Hydrogen in a hard sphere with a cubic field and an electric field

In atomic units and without spin, H = ½p² − 1/r − 0.0002(x⁴ + y⁴ + z⁴ − 3x²y² − 3y²z² − 3z²x²) + 0.05z in the continuum ball r < 6, with ψ = 0 at its wall. Enclose E, the lowest level with L_z ≡ 2 mod 4 and odd parity in y. Levels are counted within that sector.

Bounds are rounded outwards (lower ones and floors down, upper ones up). Gaps come from the printed numbers.

Split off U = −0.0002(x⁴ + y⁴ + z⁴ − 3x²y² − 3y²z² − 3z²x²) + 0.05z, which is at least −0.2592 − 0.3 = −0.5592 in the ball. The rest separates, and local energies bound its first levels:
level | orbital (m) | at least | with U = −0.5592
1 | 3d (2) | 0.1803 | −0.3789
2 | 4f (2) | 0.4215 | −0.1377
3 | 5g (2) | 0.6875 | 0.1283
4 | 4d (2) | 0.8020 | 0.2428
5 | 6h (2) | 0.9829 | 0.4237
6 | 5f (2) | 1.1933 | 0.6341

Try f = r²(6 − r)Y(2, 2), where Y(ℓ, m) are normalized spherical harmonics with Condon–Shortley signs, taken real and going as sin mφ.
  (x⁴ + y⁴ + z⁴ − 3x²y² − 3y²z² − 3z²x²)Y(2, 2) = r⁴[−(4/21)Y(2, 2) − (20√3/231)Y(4, 2) + (5√10010/2002)Y(6, 6) + (5√182/462)Y(6, 2)], and ⟨r⁴⟩ = 54432/143.
  zY(2, 2) = r[(√7/7)Y(3, 2)], and ⟨r⟩ = 21/5.
With ⟨½p²⟩ = 1/2 and ⟨1/r⟩ = 1/4, E ≤ 0.5 − 0.25 + 0.014501 ≤ 0.2646, and the variance is 0.1337. Temple's bound E ≥ ⟨H⟩ − variance/(ρ − ⟨H⟩) needs a floor ρ under level 2 but above ⟨H⟩, and −0.1377 is too low.

To raise it, replace U by sU − 0.5592(1 − s), so that every level rises with s. A floor ρ for one level then stays valid at larger s. There, each negative root of (H − ρ)v = μ(H − ρ)²v in a basis gives a floor ρ + 1/μ for one of the levels below (Lehmann). With 184 polynomials, and each s chosen beforehand from their Ritz values:
s | floor used | new floors, from level 1 | seconds, given the matrices
0.35 | 0.6341 for level 6 | −0.1824, 0.0645, 0.3293, 0.4411, 0.6236 | 0.01
0.65 | 0.6236 for level 5 | −0.0178, 0.2352, 0.5004, 0.6096 | 0.01
0.8 | 0.6096 for level 4 | 0.0633, 0.3194, 0.5853 | 0.01
1 | 0.5853 for level 3 | 0.1703, 0.4306 | 0.01
With ρ = 0.4306 as the floor for level 2, the single function f gives E ≥ 0.26450 − 0.1337/0.1661 ≥ −0.55. Four orthogonal functions, each normalized, do better:
function | row of H | row of H² | coefficient
r²(6 − r)Y(2, 2) | 0.2645, 0.2502, 0.0809, 0 | 0.20363, 0.62523, 0.07660, 0.05492 | 30
r²(6 − r)(r − 21/5)Y(2, 2) | 0.2502, 1.0472, 0.0293, 0.0703 | 0.62523, 2.52322, 0.09782, 0.22837 | −7
r³(6 − r)Y(3, 2) | 0.0809, 0.0293, 0.5689, 0.3792 | 0.07660, 0.09782, 0.67197, 1.60972 | −7
r³(6 − r)(r − 9/2)Y(3, 2) | 0, 0.0703, 0.3792, 1.6254 | 0.05492, 0.22837, 1.60972, 5.99729 | 2
That mixture has ⟨H⟩ ≈ 174.9639/1002 ≈ 0.1746, ⟨H²⟩ ≈ 33.76211/1002 ≈ 0.03369 and variance 0.00320, so 0.162 ≤ E ≤ 0.175.

Lehmann's lower bound is Temple's for the best mixture. Here it and Ritz's upper bound use polynomials in r, x, y and z that vanish at the wall, and Δ ≈ 0.260 is the distance to level 2.
degree | functions | Lehmann from 0.4306 | Ritz | gap/Δ | seconds, given the matrices
3 | 1 | −0.55 | 0.27 | 3.2 | 0.004
4 | 3 | 0.157 | 0.179 | 0.085 | 0.006
5 | 6 | 0.1687 | 0.1711 | 0.0092 | 0.005
6 | 10 | 0.1692 | 0.1707 | 0.0058 | 0.003
7 | 16 | 0.16964 | 0.17047 | 0.0032 | 0.006
9 | 34 | 0.1703563 | 0.1703607 | 1.7e-5 | 0.004
11 | 61 | 0.17035955 | 0.17036027 | 2.8e-6 | 0.005
13 | 100 | 0.1703602274 | 0.1703602329 | 2.1e-8 | 0.009
The first floor, −0.1377, is below E itself.

The best function has ⟨x⁴ + y⁴ + z⁴ − 3x²y² − 3y²z² − 3z²x²⟩ ≈ −51.2 (f has −72.5) and ⟨z⟩ ≈ −0.748 (f has 0), and its largest weights are 0.9307 on Y(2, 2), 0.0682 on Y(3, 2), 8.0e-4 on Y(4, 2), 1.8e-4 on Y(6, 6) and 7.5e-5 on Y(6, 2) (uncertified).

Scaling the applied fields:
factor | steps in s | level 2's floor before | after | lower | upper
0.1 | 1 | 0.3655 | 0.4236 | 0.181069 | 0.181070
0.3 | 1 | 0.2537 | 0.4273 | 0.181278 | 0.181279
0.7 | 3 | 0.0300 | 0.4311 | 0.177097 | 0.177099
1 | 4 | −0.1377 | 0.4306 | 0.170360 | 0.170361
1.3 | 5 | −0.3055 | 0.4270 | 0.160876 | 0.160877